Binary alloy on the fcc lattice, with V₁ and V₄

The infinite fcc lattice consists of the integer points (x, y, z) with x + y + z even, with metric R² = x² + y² + z². Each site has an occupation n = 0 or 1, and H = Σ V nᵢnⱼ, counting each pair once, with couplings labelled by symmetry class. A solute atom has n = 1, and a host atom n = 0.

class | R² | example | pairs per site
1 | 2 | (0,0,0) to (1,1,0) | 6
4 | 8 | (0,0,0) to (2,2,0) | 6

Bound the least energy per site E₀ at each concentration θ from 0 to 1/2, for (V₁, V₄) = (5, 1), (3, 2) and (20, 7).

With spatial averages θ = ⟨n⟩ and P = ⟨nᵢnⱼ⟩, the energy per site is E = 6V₁P₁ + 6V₄P₄. An inequality that holds in every state of a small cluster can be averaged over all the cluster's symmetry images. That makes it a linear constraint on these moments in any configuration, periodic or not. Below, a, b, c, … are the values on a cluster's sites, in order, and brackets give the classes of their pairs. Coexisting domains of two structures attain the chord between their points (θ, E). Kanamori's method proves a chord to be E₀ by writing E minus the chord as a sum of nonnegative terms.

For (5, 1), E = 30P₁ + 6P₄. A search of periodic cells suggests these structures, with moments (θ, P₁, P₄):
I: the pure host; (0, 0, 0); E = 0
II: solute atoms only where 2x + z ≡ 0 mod 5 (5-site cell, D1ₐ order); (1/5, 0, 0); E = 0
III: solute atoms only where 2x + z ≡ 0 mod 4 (4-site cell, D0₂₂ order); (1/4, 0, 1/12); E = 1/2
IV: solute atoms only where x + 2z ≡ 0, 3 mod 7 (7-site cell, space group C2/m); (2/7, 1/42, 1/21); E = 1
V: solute atoms only where x − z ≡ 0 mod 3 (3-site cell, space group Immm); (1/3, 1/18, 1/18); E = 2
VI: solute atoms only where 2x + z ≡ 0, 1 mod 4 (4-site cell, chalcopyrite-like order); (1/2, 1/6, 1/6); E = 6

Chord I–II is exact, as E = 30P₁ + 6P₄ ≥ 0.
On the 7-site cluster a (2,0,0), b (1,1,0), c (0,2,0), d (1,0,1), e (0,1,1), f (0,0,2), g (2,2,2), add these lines, whose means follow the arrows:
  g − (a + b + c + d + e + f) → −5θ
  2(bd + be + de) + ab + ad + bc + ce + df + ef → 12P₁
  ac + af + cf → 3P₄
  ae + bf + cd − (bg + dg + eg) → 0, in a further class 3, with R² = 6
Over 2⁷ states the least sum is −1, so L₁ = 1 − 5θ + 12P₁ + 3P₄ ≥ 0.
Chord II–III is exact, as E − (10θ − 2) = 2L₁ + 6P₁ ≥ 0.
On the regular tetrahedron a (0,0,0), b (1,1,0), c (1,0,1), d (0,1,1) [all pairs in class 1], the integer N = a+b+c+d has ⟨N⟩ = 4θ and ⟨N²⟩ = 4θ + 12P₁, so (N−1)(N−2) ≥ 0 gives L₂ = 1 − 4θ + 6P₁ ≥ 0.
Chord III–IV is exact, as E − (14θ − 3) = 2L₁ + L₂ ≥ 0.
On the regular tetrahedron a (0,0,0), b (2,2,0), c (2,0,2), d (0,2,2) [all pairs in class 4], N = a+b+c+d has ⟨N⟩ = 4θ and ⟨N²⟩ = 4θ + 12P₄, so (N−1)(N−2) ≥ 0 gives L₃ = 1 − 4θ + 6P₄ ≥ 0.
On a (1,0,−1), b (0,1,−1), c (2,1,−1), d (1,2,−1), e (1,−1,0), f (0,0,0), g (2,0,0), k (−1,1,0), l (1,1,0), m (0,2,0), o (2,2,0), p (1,0,1), r (0,1,1), s (2,1,1), t (1,2,1), add:
  6(e + k) − 4(a + b + c + d + f + g + m + o + p + r + s + t) − 9l → −45θ
  6(al + bl + cl + dl + lp + lr + ls + lt) + 3(fl + gl + lm + lo) + ab + ac + af + ag + bd + bf + bm + cd + cg + co + dm + do + fp + fr + gp + gs + mr + mt + os + ot + pr + ps + rt + st → 84P₁
  4(at + bs + cr + dp) + fo + gm → 18P₄
  ad + ap + bc + br + cs + dt + fg + fm + go + mo + pt + rs − 6(el + kl) → 0, in a further class 2, with R² = 4
  am + ao + ar + as + bg + bo + bp + bt + cf + cm + cp + ct + df + dg + dr + ds + fs + ft + gr + gt + mp + ms + op + or − 3(ak + be + ce + dk + er + es + kp + kt) → 0, in class 3
Over 2¹⁵ states the least sum is −10, so L₄ = 10 − 45θ + 84P₁ + 18P₄ ≥ 0.
Chord IV–V is not proved: E − (21θ − 117/23) = (73/23)L₂ + (14/23)L₃ + (3/23)L₄ ≥ 0 falls 2/23 short, at moments (7/23, 5/138, 5/138) for which no structure was found.
Chord V–VI is exact, as E − (24θ − 6) = 5L₂ + L₃ ≥ 0.

The formation energies E − 36θ are −36/5 (II), −17/2 (III), −65/7 (IV), −10 (V) and −12 (VI). A linear program at fixed θ also bounds E₀, starting from the range that the one-site moment leaves each term alone (Fréchet's inequalities). The table gives its bound at the θ of II, III, IV, V and VI as larger clusters are admitted, and the worst gap there, relative to the 3 by which VI beats a random arrangement with the same θ, which has E = 9.

θ | 1/5 | 1/4 | 2/7 | 1/3 | 1/2 | gap
each term alone (Fréchet) | 0 | 0 | 0 | 0 | 0 | 200%
plus L on ≤ 4 sites | 0 | 0 | 6/7 | 2 | 6 | 17%
plus L on ≤ 7 sites | 0 | 1/2 | 1 | 2 | 6 | 0
plus L on ≤ 15 sites | 0 | 1/2 | 1 | 2 | 6 | 0

For (3, 2), E = 18P₁ + 12P₄. The candidates are:
I: θ = 0, E = 0
II: θ = 1/5, E = 0
VII: solute atoms only where 2y − z ≡ 0, 3 mod 8 (8-site cell, space group C2/m); (1/4, 1/48, 0); E = 3/8
V: θ = 1/3, E = 5/3
VI: θ = 1/2, E = 5

Chord I–II is exact, as E = 18P₁ + 12P₄ ≥ 0.
Chord II–VII is exact, as E − ((15/2)θ − 3/2) = (3/2)L₁ + (15/2)P₄ ≥ 0.
Chord VII–V is not proved: E − ((31/2)θ − 167/46) = (6/23)L₂ + (65/46)L₃ + (9/46)L₄ ≥ 0 falls 3/23 short, at moments (7/23, 5/138, 5/138) for which no structure was found.
Chord V–VI is exact, as E − (20θ − 5) = 3L₂ + 2L₃ ≥ 0.
The formation energies E − 30θ are −6 (II), −57/8 (VII), −25/3 (V) and −10 (VI). At θ = 1/2 the linear program's bound, with Fréchet's inequalities always kept, drops from 5 to 113/28 without L₂ and 3 without L₃. No other single L matters there.

For (20, 7), E = 120P₁ + 42P₄. The candidates are:
I: θ = 0, E = 0
II: θ = 1/5, E = 0
VII: θ = 1/4, E = 5/2
IV: θ = 2/7, E = 34/7
V: θ = 1/3, E = 9
VI: θ = 1/2, E = 27

Chord I–II is exact, as E = 120P₁ + 42P₄ ≥ 0.
Chord II–VII is exact, as E − (50θ − 10) = 10L₁ + 12P₄ ≥ 0.
On a (0,0,−2), b (0,−1,−1), c (−1,0,−1), d (1,0,−1), e (0,1,−1), f (0,−2,0), g (−1,−1,0), k (1,−1,0), l (−2,0,0), m (0,0,0), o (2,0,0), p (−1,1,0), r (1,1,0), s (0,2,0), t (0,−1,1), u (−1,0,1), v (1,0,1), w (0,1,1), β (0,0,2), add:
  −2m − 4(a + f + l + o + s + β) − 6(b + c + d + e + g + k + p + r + t + u + v + w) → −98θ
  4(ab + ac + ad + ae + bf + bm + cl + cm + dm + do + em + es + fg + fk + ft + gl + gm + km + ko + lp + lu + mp + mr + mt + mu + mv + mw + or + ov + ps + rs + sw + tβ + uβ + vβ + wβ) + 3(bc + bd + bg + bk + ce + cg + cp + de + dk + dr + ep + er + gt + gu + kt + kv + pu + pw + rv + rw + tu + tv + uw + vw) → 216P₁
  4(af + al + ao + as + fl + fo + fβ + ls + lβ + os + oβ + sβ) + 2(bw + cv + du + et + gr + kp) → 60P₄
  2(be + bt + cd + cu + dv + ew + gk + gp + kr + pr + tw + uv) − 4(am + fm + lm + mo + ms + mβ) → 0, in class 2
Over 2¹⁹ states the least sum is −20, so L₅ = 10 − 49θ + 108P₁ + 30P₄ ≥ 0.
On a cluster of 19 sites, optimized weights (not listed), checked on all 2¹⁹ states, give L₆ = 22 − 103θ + 204P₁ + 54P₄ ≥ 0.
Chord VII–IV is not proved: E − (66θ − 783/55) = (91/55)L₃ + (12/55)L₅ + (26/55)L₆ ≥ 0 falls 13/55 short.
Chord IV–V is not proved: E − (87θ − 474/23) = (222/23)L₂ + (98/23)L₃ + (7/23)L₆ ≥ 0 falls 14/23 short, at moments (7/23, 5/138, 5/138) for which no structure was found.
Chord V–VI is exact, as E − (108θ − 27) = 20L₂ + 7L₃ ≥ 0.
The formation energies E − 162θ are −162/5 (II), −38 (VII), −290/7 (IV), −45 (V) and −54 (VI). At θ = 1/2 the linear program's bound drops from 27 to 144/7 without L₂ and 20 without L₃. No other single L matters there.

The searches whose results were kept took 3 s.